Strictly correlated electrons in As 1s² (2s,2p)⁸ (3s,3p)⁸ 3d¹⁰ (4s,4p)⁵

In the continuum and atomic units, As is given a spherical model density ρ by Slater's rules, with ζ rounded to two decimals. Each shell's radial distribution is ∝ r²ⁿ exp(−2ζr): 1s² has n = 1, ζ = 33 − 0.3 = 32.7; (2s,2p)⁸ has n = 2, ζ = (33 − 7·0.35 − 2·0.85)/2 → 14.43; (3s,3p)⁸ has n = 3, ζ = (33 − 7·0.35 − 8·0.85 − 2)/3 → 7.25; 3d¹⁰ has n = 3, ζ = (33 − 9·0.35 − 18)/3 → 3.95; (4s,4p)⁵ has n = 3.7, ζ = (33 − 4·0.35 − 18·0.85 − 10)/3.7 → 1.7. Pairs at distance d repel with w = 1/d. V is the least mean repulsion of any plan, a joint distribution of the 33 positions with density ρ.

Bounds on V and on integrals are rounded outwards (lower ones down, upper ones up), and percentages come from the printed numbers unless stated otherwise. The tangent's constant term is rounded down, and Lieb and Oxford's integral is replaced by an upper bound.

Per electron, the shells have
shell | ⟨1/r⟩ | ⟨r⟩ | ⟨r²⟩ | mean 1/d with itself and later shells
1s | 32.7 | 0.0459 | 0.00281 | 20.44, 7.064, 2.416, 1.317, 0.4595
2sp | 7.21 | 0.173 | 0.0360 | 5.242, 2.373, 1.314, 0.4595
3sp | 2.42 | 0.483 | 0.266 | 1.872, 1.241, 0.4592
3d | 1.32 | 0.886 | 0.897 | 1.020, 0.4551
4sp | 0.459 | 2.47 | 6.83 | 0.3658
The Hartree energy is U = ½∬ρρ/d ≈ 2·20.44 + 16·7.064 + 16·2.416 + 20·1.317 + 10·0.4595 + 32·5.242 + 64·2.373 + 80·1.314 + 40·0.4595 + 32·1.872 + 80·1.241 + 40·0.4592 + 50·1.020 + 50·0.4551 + 12.5·0.3658 ≈ 922.5. The unrounded terms give 922.513, which is used below.

For a closed-form bound, project each position stereographically to a unit vector X in four dimensions, with r = 0.26 on the equator. Then 1/d = cc′/|X − X′| for c² = 0.52/(0.0676 + r²). By its tangent in |X − X′|² near 1.45², 1/|X − X′| is at least 0.7064 + 0.328 X·X′. The pair sums are squares of Σc and ΣcX less self-terms, and a mean square is at least the squared mean. With ∫ρc ≥ 45.46, ∫ρc² ≤ 84.06 and |∫ρcX| ≥ 1.21, this gives V ≥ ½[0.7064(45.46² − 84.06) + 0.328(1.21² − 84.06)] ≥ 686.

Lieb and Oxford's inequality gives V ≥ U − 1.68∫ρ^(4/3) ≥ U − 1.68·100.9 ≥ 753.

Upper bounds. The mean number N(r) within r is 1, 2, … at r = 0.0394, 0.0670, 0.0939, 0.117, 0.139, 0.160, 0.183, 0.208, 0.237, 0.271, 0.309, 0.350, 0.391, 0.431, 0.470, 0.510, 0.552, 0.594, 0.640, 0.688, 0.741, 0.799, 0.864, 0.938, 1.02, 1.13, 1.27, 1.48, 1.80, 2.18, 2.59, 3.14. Cut ρ into 3300 thin shells of equal weight, deal them into 100 equally likely configurations, optimize each one's angles and rotate it at random. Placing electrons at N(r) = t, 1 + t, 2 + t, … for 0 < t < 1 gives V ≤ 783.88, the zigzag t, 2 − t, 2 + t, 4 − t, 4 + t, … gives 782.47, and annealing the deal gives 782.22 (37 s).

Lower bounds. Suppose w ≥ g = u(r) + u(r′) + Σ_{l≤L} K_l(r, r′) P_l(cos θ) at all radii and mutual angles θ, where each kernel K_l is positive semidefinite. Summed over all pairs and self-pairs, its term is a sum of squared multipole moments, which average at least those of ρ (zero for l > 0). So V ≥ 32∫ρu + ½∬ρρK₀ − ½Σ∫ρK_l(r, r). A semidefinite program finds g in 22 radial splines, and interval arithmetic checks it everywhere, lowering it slightly where needed. Gaps to the best plan are relative to U − V ≈ 140:
L | unknowns | V ≥ | gap | time | g at r = r′ = 0.53
0 | 253 | 609.64 | 123% | 8 s | 0.94
1 | 506 | 749.27 | 24% | 11 s | 1.33 + 0.58 cos θ
2 | 759 | 772.27 | 7.1% | 21 s | 1.45 + 0.78 cos θ + 0.27 P₂
3 | 1012 | 780.11 | 1.5% | 18 s | 1.54 + 0.93 cos θ + 0.44 P₂ + 0.16 P₃
4 | 1265 | 781.28 | 0.67% | 27 s | 1.57 + 0.99 cos θ + 0.53 P₂ + 0.22 P₃ + 0.06 P₄
6 | 1771 | 781.42 | 0.57% | 42 s | 1.58 + 1.01 cos θ + 0.56 P₂ + 0.25 P₃ + 0.08 P₄ + 0.02 P₅
8 | 2277 | 781.46 | 0.54% | 65 s | 1.58 + 1.01 cos θ + 0.56 P₂ + 0.26 P₃ + 0.09 P₄ + 0.02 P₅
Terms of g under 0.005 in size are left out.

So 781.46 ≤ V ≤ 782.22, and rounding outwards, −141.06 ≤ V − U ≤ −140.29. What follows is uncertified. In the best plan, multipole fluctuations account for 2% of the unrounded gap (l = 1), 4% (l = 2), 5% (l = 3), 3% (l = 4), 3% (l = 5) and 3% (l = 7). The rest is any other l, w − g on the plan's pairs, and discretization. The point-charge-plus-continuum model of V − U, −1.451∫ρ^(4/3) + 0.005317∫|∇ρ|²/ρ^(4/3) ≈ −146.11 + 5.74 = −140.37, lies inside that bracket.

The bound's derivative approximates the Kantorovich potential v = δV/δρ; a trap −v would balance the repulsion. The last three columns are averages over the best plan, for an electron at r and for the count within r:
r | N(r) | ρ | v − v(4.1) | r² × outward force | distance to nearest neighbour | count's variance
0.017 | 0.21 | 7417 | 108 | 0.05 | 0.082 | 0.2
0.029 | 0.60 | 3534 | 105 | 0.20 | 0.072 | 0.2
0.12 | 4.13 | 253 | 80.9 | 3.26 | 0.12 | 0.5
0.2 | 7.71 | 77 | 65.9 | 6.26 | 0.17 | 0.8
0.32 | 11.27 | 19 | 51.2 | 9.86 | 0.26 | 0.6
0.46 | 14.74 | 9.5 | 40.3 | 13.39 | 0.35 | 0.7
0.61 | 18.35 | 4.8 | 32.4 | 16.57 | 0.46 | 0.7
0.79 | 21.85 | 2.1 | 25.6 | 19.62 | 0.56 | 0.6
1.1 | 25.73 | 0.58 | 18.0 | 23.35 | 0.74 | 1.0
1.8 | 29.00 | 0.068 | 9.08 | 27.30 | 1.2 | 0.4
3.5 | 32.41 | 0.0060 | 1.31 | 30.40 | 2.7 | 0.4
4.1 | 32.78 | 0.0018 | 0 | 30.95 | 3.2 | 0.2

How closely the rounded series for g follow w at r = r′ = 0.53 (rounded and not yet lowered, they can slightly exceed it):
θ | w | L = 1 | L = 2 | L = 4 | L = 8
15° | 7.23 | 1.89 | 2.45 | 3.22 | 3.34
30° | 3.65 | 1.83 | 2.29 | 2.83 | 2.89
45° | 2.47 | 1.74 | 2.07 | 2.34 | 2.34
60° | 1.89 | 1.62 | 1.81 | 1.89 | 1.88
75° | 1.55 | 1.48 | 1.54 | 1.55 | 1.55
90° | 1.33 | 1.33 | 1.32 | 1.33 | 1.33
105° | 1.19 | 1.18 | 1.14 | 1.19 | 1.19
120° | 1.09 | 1.04 | 1.03 | 1.09 | 1.09
150° | 0.98 | 0.83 | 0.94 | 0.97 | 0.98
180° | 0.94 | 0.75 | 0.94 | 0.95 | 0.94

Each program's dual is a relaxed pair distribution. In any plan 33 + 2⟨Σ_{i<j} P_l(cos θ)⟩ is a mean square, but these distributions need to keep it nonnegative only for l ≤ L:
l | L = 1 | L = 2 | L = 4 | L = 8 | plan
1 | 0.4 | 0.1 | 0.3 | 0.3 | 0.3
2 | −476 | 2.3 | 0.7 | 0.7 | 1.3
3 | 78 | −463 | 3 | 3 | 4
4 | 400 | 347 | 16 | 16 | 15
5 | −21 | 1.4 | −79 | 35 | 26
6 | −249 | 330 | 195 | 142 | 111